Testing the harmonic approximation for a cosh-type well in three-dimensional hyperbolic space

(a) A particle in three-dimensional hyperbolic space of curvature −1 has H = −∇² + V with V = cosh²r − 4 sech⁴r (ħ²/2m = 1), where r is the distance from a fixed point. E₀ is its lowest energy. Let C be the estimate of E₀ from the harmonic approximation at the minimum of V. Prove or refute the claim E₀ ≥ C.
(b) As in (a), with V = cosh²r − 6 sech⁴r.
(c) As in (a), with V = cosh²r − 16 sech⁴r.

Bounds are rounded outwards (lower ones down, upper ones up), and in the proof C is rounded towards E₀. Gaps and percentages come from the rounded numbers as printed.

(a) The ground state has no node, so work among radial states. Here ∇²ψ = ψ″ + 2ψ′ coth r, with weight sinh²r. Put y = sech²r ∈ (0, 1], so that y′ = −2y tanh r, tanh²r = 1 − y and V = 1/y − 4y².

V is least at r = 0, where V ≈ −3 + 9r², a 3-dimensional oscillator. So C = −3 + 3·3 = 6.

The state ψ = (sech r)^a has ⟨yⁿ⁺¹⟩/⟨yⁿ⟩ = 2(a + n − 1)/(2a + 2n + 1), and kinetic energy 3a²/(2a + 1). So ⟨H⟩ = 3a²/(2a + 1) + (2a − 1)/(2(a − 2)) − 16a(a − 1)/((2a + 1)(2a + 3)), which has a minimum near a = 3.22, and a = 3 gives E₀ ≤ 27/7 + 5/2 − 32/21 = 29/6 < 4.84. That is less than C, so the claim is false.

A valid lower bound. For real W(r), integrating ‖ψ′ + Wψ‖² by parts gives H = A†A + U, with A = d/dr + W and U = V + div W − W², where div W = W′ + 2W coth r. As A†A ≥ 0, E₀ ≥ inf U, and a number lies under U if the difference can be written with no negative term. With W = (a + by + ky²) tanh r, U = 1/y + 2a − a² + (a² − 2ab + a)y + (2ab − 2ak − b² + 3b − 2k − 4)y² + (2ak + b² − 2bk + 5k)y³ + (2bk − k²)y⁴ + k²y⁵, and inf U is largest near a = 3.50, b = −2.59 and k = 1.73. For W = (7/2 − 8y/3 + 11y²/6) tanh r,
  div W = 7 + 7y/2 − 35y²/3 + 55y³/6 and W² = 49/4 − 371y/12 + 695y²/18 − 535y³/18 + 473y⁴/36 − 121y⁵/36
  U = 1/y − 21/4 + 413y/12 − 977y²/18 + 350y³/9 − 473y⁴/36 + 121y⁵/36
  y(U − 22/5) = 1 − 193y/20 + 413y²/12 − 977y³/18 + 350y⁴/9 − 473y⁵/36 + 121y⁶/36 = (y − 3/4)²[(y − 1/4)²[(121/36)(y − 21/22)² + 2987/288] + 8(y − 1/3)² + 43/1024 + y/144] + 67/16384 + 59y/10240 ≥ 0
so E₀ ≥ 22/5 = 4.4.

So 4.40 ≤ E₀ ≤ 4.84, a gap of 5.8% of the zero-point energy (7.62). Numerically (uncertified) E₀ ≈ 4.617. On the same scale the lower bound misses it by 2.8%, and the upper by 2.9%. C = 6 lies above the numerical E₀ by 18% of that scale.

(b) Put y = sech²r ∈ (0, 1], so that y′ = −2y tanh r, tanh²r = 1 − y and V = 1/y − 6y².

V is least at r = 0, where V ≈ −5 + 13r², a 3-dimensional oscillator. So C = −5 + 3√13 > 5.81.

The state ψ = (sech r)^a has ⟨yⁿ⁺¹⟩/⟨yⁿ⟩ = 2(a + n − 1)/(2a + 2n + 1), and kinetic energy 3a²/(2a + 1). So ⟨H⟩ = 3a²/(2a + 1) + (2a − 1)/(2(a − 2)) − 24a(a − 1)/((2a + 1)(2a + 3)), which has a minimum near a = 3.35, and a = 7/2 gives E₀ ≤ 147/32 + 2 − 21/8 = 127/32 < 3.97. That is less than C, so the claim is false.

A valid lower bound. With W = (a + by + ky²) tanh r, U = 1/y + 2a − a² + (a² − 2ab + a)y + (2ab − 2ak − b² + 3b − 2k − 6)y² + (2ak + b² − 2bk + 5k)y³ + (2bk − k²)y⁴ + k²y⁵, and inf U is largest near a = 3.53, b = −1.97 and k = 1.46. For W = (17/5 − 8y/5 + 6y²/5) tanh r,
  div W = 34/5 + 17y/5 − 36y²/5 + 6y³ and W² = 289/25 − 561y/25 + 108y²/5 − 364y³/25 + 132y⁴/25 − 36y⁵/25
  U = 1/y − 119/25 + 646y/25 − 174y²/5 + 514y³/25 − 132y⁴/25 + 36y⁵/25
  y(U − 11/3) = 1 − 632y/75 + 646y²/25 − 174y³/5 + 514y⁴/25 − 132y⁵/25 + 36y⁶/25 = (y − 1/3)²[(y − 2/3)²[(36/25)(y − 5/6)² + 117/25] + 8(y − 7/8)² + 151/1800] + (1/15)(y − 2/3)² ≥ 0
so E₀ ≥ 11/3 > 3.66.

So 3.66 ≤ E₀ ≤ 3.97, a gap of 3.5% of the zero-point energy (8.86). Numerically (uncertified) E₀ ≈ 3.857. On the same scale the lower bound misses it by 2.2%, and the upper by 1.3%. C ≈ 5.817 lies above the numerical E₀ by 22% of that scale.

(c) Put y = sech²r ∈ (0, 1], so that y′ = −2y tanh r, tanh²r = 1 − y and V = 1/y − 16y².

V is least at r = 0, where V ≈ −15 + 33r², a 3-dimensional oscillator. So C = −15 + 3√33 > 2.23.

The state ψ = (sech r)^a has ⟨yⁿ⁺¹⟩/⟨yⁿ⟩ = 2(a + n − 1)/(2a + 2n + 1), and kinetic energy 3a²/(2a + 1). So ⟨H⟩ = 3a²/(2a + 1) + (2a − 1)/(2(a − 2)) − 64a(a − 1)/((2a + 1)(2a + 3)), which has a minimum near a = 4.40, and a = 4 gives E₀ ≤ 16/3 + 7/4 − 256/33 = −89/132 < −0.67. That is less than C, so the claim is false.

A valid lower bound. With W = a tanh r, U = 1/y + 2a − a² + (a² + a)y − 16y², and inf U is largest near a = 4.42. For W = (22/5) tanh r,
  div W = 44/5 + 22y/5 and W² = 484/25 − 484y/25
  U = 1/y − 264/25 + 594y/25 − 16y²
  y(U + 9/5) = 1 − 219y/25 + 594y²/25 − 16y³ = (1 − y)[16(y − 1/4)² + 6y/25] ≥ 0
so E₀ ≥ −9/5 = −1.8.

So −1.80 ≤ E₀ ≤ −0.67, a gap of 7.9% of the zero-point energy (14.3). Numerically (uncertified) E₀ ≈ −0.734. On the same scale the lower bound misses it by 7.5%, and the upper by 0.45%. C ≈ 2.234 lies above the numerical E₀ by 21% of that scale.